Testing 13 moments of four fermion modes

The c are fermion operators, and n = c†c. Does any state have these means?
  (a) ⟨n₁⟩ = 0.7, ⟨n₂⟩ = 0.45, ⟨n₄⟩ = 0.55, ⟨n₁n₄⟩ = 0.35, ⟨n₂n₃⟩ = 0.2, ⟨n₂n₄⟩ = 0.05, ⟨c†₁c₂⟩ = −0.05, ⟨c†₁c₄⟩ = 0.15, ⟨c†₂c₄⟩ = −0.3, ⟨n₂c†₃c₄⟩ = 0.1, ⟨n₄c†₁c₂⟩ = 0.15, ⟨n₄c†₂c₃⟩ = −0.05, ⟨c†₁c†₃c₄c₂⟩ = 0.25
  (b) ⟨n₁⟩ = 0.5, ⟨n₂⟩ = 0.5, ⟨n₄⟩ = 0.5, ⟨n₁n₄⟩ = 0.1, ⟨n₂n₃⟩ = 0.1, ⟨n₂n₄⟩ = 0.4, ⟨c†₁c₂⟩ = 0.4, ⟨c†₁c₄⟩ = 0, ⟨c†₂c₄⟩ = −0.1, ⟨n₂c†₃c₄⟩ = −0.2, ⟨n₄c†₁c₂⟩ = 0.2, ⟨n₄c†₂c₃⟩ = 0, ⟨c†₁c†₃c₄c₂⟩ = −0.4
  (c) ⟨n₁⟩ = 0.16, ⟨n₂⟩ = 0.36, ⟨n₄⟩ = 0.58, ⟨n₁n₄⟩ = 0.1, ⟨n₂n₃⟩ = 0.06, ⟨n₂n₄⟩ = 0.14, ⟨c†₁c₂⟩ = 0, ⟨c†₁c₄⟩ = 0.02, ⟨c†₂c₄⟩ = −0.22, ⟨n₂c†₃c₄⟩ = 0.08, ⟨n₄c†₁c₂⟩ = −0.1, ⟨n₄c†₂c₃⟩ = 0.16, ⟨c†₁c†₃c₄c₂⟩ = 0
  (d) ⟨n₁⟩ = 0.7, ⟨n₂⟩ = 0.25, ⟨n₄⟩ = 0.7, ⟨n₁n₄⟩ = 0.25, ⟨n₂n₃⟩ = 0.15, ⟨n₂n₄⟩ = 0.1, ⟨c†₁c₂⟩ = 0.15, ⟨c†₁c₄⟩ = 0.15, ⟨c†₂c₄⟩ = −0.05, ⟨n₂c†₃c₄⟩ = 0, ⟨n₄c†₁c₂⟩ = 0, ⟨n₄c†₂c₃⟩ = −0.2, ⟨c†₁c†₃c₄c₂⟩ = 0.2

(a) For A = x₁·c†₃c₂ + x₂·c†₄c₁ + x₃·c†₄c₂ + x₄·n₄ with real x, every state has ⟨A†A⟩ = xᵀMx ≥ 0 (the G condition). Here Mᵢⱼ is the real part of ⟨Oᵢ†Oⱼ⟩, for the operators O in A. The given means are real, so the adjoint of each operator has the same mean:
  M₁₁ = ⟨n₂⟩ − ⟨n₂n₃⟩; M₁₂ = −⟨c†₁c†₃c₄c₂⟩; M₁₃ = −⟨n₂c†₃c₄⟩; M₁₄ = ⟨n₄c†₂c₃⟩
  M₂₂ = ⟨n₁⟩ − ⟨n₁n₄⟩; M₂₃ = ⟨c†₁c₂⟩ − ⟨n₄c†₁c₂⟩; M₂₄ = ⟨c†₁c₄⟩
  M₃₃ = ⟨n₂⟩ − ⟨n₂n₄⟩; M₃₄ = ⟨c†₂c₄⟩
  M₄₄ = ⟨n₄⟩
With the given numbers, M = [[0.25, −0.25, −0.1, −0.05], [−0.25, 0.35, −0.2, 0.15], [−0.1, −0.2, 0.4, −0.3], [−0.05, 0.15, −0.3, 0.55]]. No principal 2 × 2 minor is negative. Completing squares,
  20xᵀMx = (1/2)(−x₁ − 2x₂ + 4x₃ − 3x₄)² + (1/5)(−6x₁ + 5x₂)² + (1/26)(−5x₁ + 13x₄)² − (238/65)x₁².

The squared forms are independent, so a negative coefficient makes xᵀMx negative for some x, and no state has these means. For example, A = c†₃c₂ + c†₄c₁ + c†₄c₂ demands ⟨n₁⟩ + 2⟨n₂⟩ + 2⟨c†₁c₂⟩ − ⟨n₁n₄⟩ − ⟨n₂n₃⟩ − ⟨n₂n₄⟩ − 2⟨n₂c†₃c₄⟩ − 2⟨n₄c†₁c₂⟩ − 2⟨c†₁c†₃c₄c₂⟩ ≥ 0, but 0.7 + 2·0.45 + 2·(−0.05) − 0.35 − 0.2 − 0.05 − 2·0.1 − 2·0.15 − 2·0.25 = −0.1.

(b) With the given numbers, M = [[0.4, 0.4, 0.2, 0], [0.4, 0.4, 0.2, 0], [0.2, 0.2, 0.1, −0.1], [0, 0, −0.1, 0.5]]. Completing squares,
  10xᵀMx = (1/5)(−x₃ + 5x₄)² + (2x₁ + 2x₂ + x₃)² − (1/5)x₃².

No state has these means: A = −n₄ + c†₃c₂ + c†₄c₁ − 4c†₄c₂ demands ⟨n₁⟩ + 17⟨n₂⟩ + ⟨n₄⟩ − 8⟨c†₁c₂⟩ − 2⟨c†₁c₄⟩ + 8⟨c†₂c₄⟩ − ⟨n₁n₄⟩ − ⟨n₂n₃⟩ − 16⟨n₂n₄⟩ + 8⟨n₂c†₃c₄⟩ + 8⟨n₄c†₁c₂⟩ − 2⟨n₄c†₂c₃⟩ − 2⟨c†₁c†₃c₄c₂⟩ ≥ 0, but 0.5 + 17·0.5 + 0.5 − 8·0.4 + 8·(−0.1) − 0.1 − 0.1 − 16·0.4 + 8·(−0.2) + 8·0.2 − 2·(−0.4) = −0.3.

(c) With the given numbers, M = [[0.3, 0, −0.08, 0.16], [0, 0.06, 0.1, 0.02], [−0.08, 0.1, 0.22, −0.22], [0.16, 0.02, −0.22, 0.58]]. Completing squares,
  50xᵀMx = (1/3)(3x₂ + 5x₃ + x₄)² + (1/6)(−6x₁ + 4x₃ − 19x₄)² + (1/9)(9x₁ − 11x₄)² − (809/18)x₄².

No state has these means: A = −n₄ + 2c†₄c₁ − 2c†₄c₂ demands 4⟨n₁⟩ + 4⟨n₂⟩ + ⟨n₄⟩ − 8⟨c†₁c₂⟩ − 4⟨c†₁c₄⟩ + 4⟨c†₂c₄⟩ − 4⟨n₁n₄⟩ − 4⟨n₂n₄⟩ + 8⟨n₄c†₁c₂⟩ ≥ 0, but 4·0.16 + 4·0.36 + 0.58 − 4·0.02 + 4·(−0.22) − 4·0.1 − 4·0.14 + 8·(−0.1) = −0.06.

(d) With the given numbers, M = [[0.1, −0.2, 0, −0.2], [−0.2, 0.45, 0.15, 0.15], [0, 0.15, 0.15, −0.05], [−0.2, 0.15, −0.05, 0.7]]. Completing squares,
  20xᵀMx = 2(x₁ − 2x₂ − 2x₄)² + (x₂ + 3x₃ − 5x₄)² − (2/3)(3x₃ − 7x₄)² + (41/3)x₄².

No state has these means: A = 2c†₃c₂ + c†₄c₁ − c†₄c₂ demands ⟨n₁⟩ + 5⟨n₂⟩ − 2⟨c†₁c₂⟩ − ⟨n₁n₄⟩ − 4⟨n₂n₃⟩ − ⟨n₂n₄⟩ + 4⟨n₂c†₃c₄⟩ + 2⟨n₄c†₁c₂⟩ − 4⟨c†₁c†₃c₄c₂⟩ ≥ 0, but 0.7 + 5·0.25 − 2·0.15 − 0.25 − 4·0.15 − 0.1 − 4·0.2 = −0.1.